The order of the low levels of two electrons on charges 3/2 and 5/4 at R = 0.8 bohr

Two electrons move in the continuum around fixed point charges: X(1) and X(2) are a distance R apart, where R = 0.8. In atomic units Ĥ = h₁ + h₂ + 1/r₁₂, with h = −∇²/2 − (3/2)/r_X(1) − (5/4)/r_X(2). Energies omit the Coulomb energy among the centres, (15/8)/0.8 ≈ 2.344. The point group is C∞v, of whose rotations about the z axis only multiples of 45° are used to sort the states. Levels are numbered 1¹Σ⁺, 2¹Σ⁺, … in each sector. How much of their order can be proved?

Bounds are rounded outwards (lower ones down, upper ones up). Gaps come from the printed numbers.

The states of h below −0.2 are counted by the eigenvalues above 1 of its Birman–Schwinger kernel. Expanding that in 1300 Sturmians, with a bound on the rest, shows that eigenvalue number 31 is at most 0.896, so there are only 30: 10×σ + 6×π + 3×δ + φ. Gaussian orbitals |i⟩ approximate those, and 4×σ + 3×π + δ more allow for correlation. Bounds on their residuals prove h ≥ Σ eᵢ|i⟩⟨i| − 0.2(1 − P), where P projects on all 42. These are the main ones used below, with their radius about the centre of charge, their mean inverse distance from each kind of centre (which shows where they sit) and their e:

orbital | √⟨r²⟩ | ⟨1/r_X(1)⟩ | ⟨1/r_X(2)⟩ | e
1σ | 0.874 | 1.68 | 1.52 | −2.6677
2σ | 1.73 | 0.86 | 0.90 | −1.0882
1π | 2.13 | 0.62 | 0.61 | −0.8888
3σ | 2.82 | 0.53 | 0.50 | −0.7871

Without repulsion a configuration has its bare energy, the sum of its e. A state with an electron outside P is only known to lie above −2.6677 − 0.2 = −2.8677, a ceiling on every bound from these orbitals. Bazley's projection restores part of the repulsion: by Cauchy–Schwarz, 1/r₁₂ is at least the operator that is (Q r₁₂ Q)⁻¹ on a set Q of configurations and 0 elsewhere, so that replacement lowers every level. Here Q holds all 1764 products, and the true Ĥ in the same space gives upper bounds (11 s). Each gap is relative to the level's distance below the one-electron ion at −2.667.

level | leading configuration (uncertified) | its bare energy | lower | upper | gap
1¹Σ⁺ | (1σ)² 96% | −2.6677 − 2.6677 = −5.3354 | −4.307 | −4.251 | 3.5%
1³Σ⁺ | 1σ 2σ 92% | −2.6677 − 1.0882 = −3.7559 | −3.194 | −3.186 | 1.5%
2¹Σ⁺ | 1σ 2σ 71% | −2.6677 − 1.0882 = −3.7559 | −3.089 | −3.073 | 3.9%
1³Π | 1σ 1π 88% | −2.6677 − 0.8888 = −3.5565 | −3.076 | −3.071 | 1.2%
2³Σ⁺ | 1σ 3σ 90% | −2.6677 − 0.7871 = −3.4548 | −3.075 | −3.069 | 1.5%
1¹Π | 1σ 1π 76% | −2.6677 − 0.8888 = −3.5565 | −3.037 | −3.029 | 2.2%
3¹Σ⁺ | 1σ 3σ 76% | −2.6677 − 0.7871 = −3.4548 | −3.037 | −3.021 | 4.5%

The same calculation puts every other level at −2.872 or above, so exactly 3·1 + 1·2 + 2·3 + 1·6 = 17 states lie lower, counting each level's spin and spatial degeneracy. The proved order is 1¹Σ⁺ < 1³Σ⁺ < {2¹Σ⁺, 1³Π, 2³Σ⁺} < {1¹Π, 3¹Σ⁺}, with chains of overlapping enclosures in braces. Repulsion puts 2³Σ⁺ below 1¹Π, although 1σ 3σ starts 0.1017 above 1σ 1π.

Separate Temple–Lehmann bounds with correlated Gaussians narrow 1¹Σ⁺ to [−4.25676912, −4.25676608], 1³Σ⁺ to [−3.188036, −3.187735] and 1³Π to [−3.072330, −3.072211]. That also proves that 2¹Σ⁺ lies below 1³Π.

Where one configuration makes up at least half of both a triplet and a singlet of the same symmetry, the best of these enclosures test Hund's rule. The means are those of the pure configuration in each spin:

configuration | levels | ⟨r₁₂⟩ | ⟨1/r₁₂⟩ | singlet − triplet | lower level
1σ 2σ | 1³Σ⁺, 2¹Σ⁺ | 1.92, 1.59 | 0.619, 0.874 | [0.098735, 0.115036] | triplet
1σ 1π | 1³Π, 1¹Π | 2.21, 2.02 | 0.541, 0.656 | [0.035211, 0.043330] | triplet
1σ 3σ | 2³Σ⁺, 3¹Σ⁺ | 2.77, 2.72 | 0.421, 0.513 | [0.032, 0.054] | triplet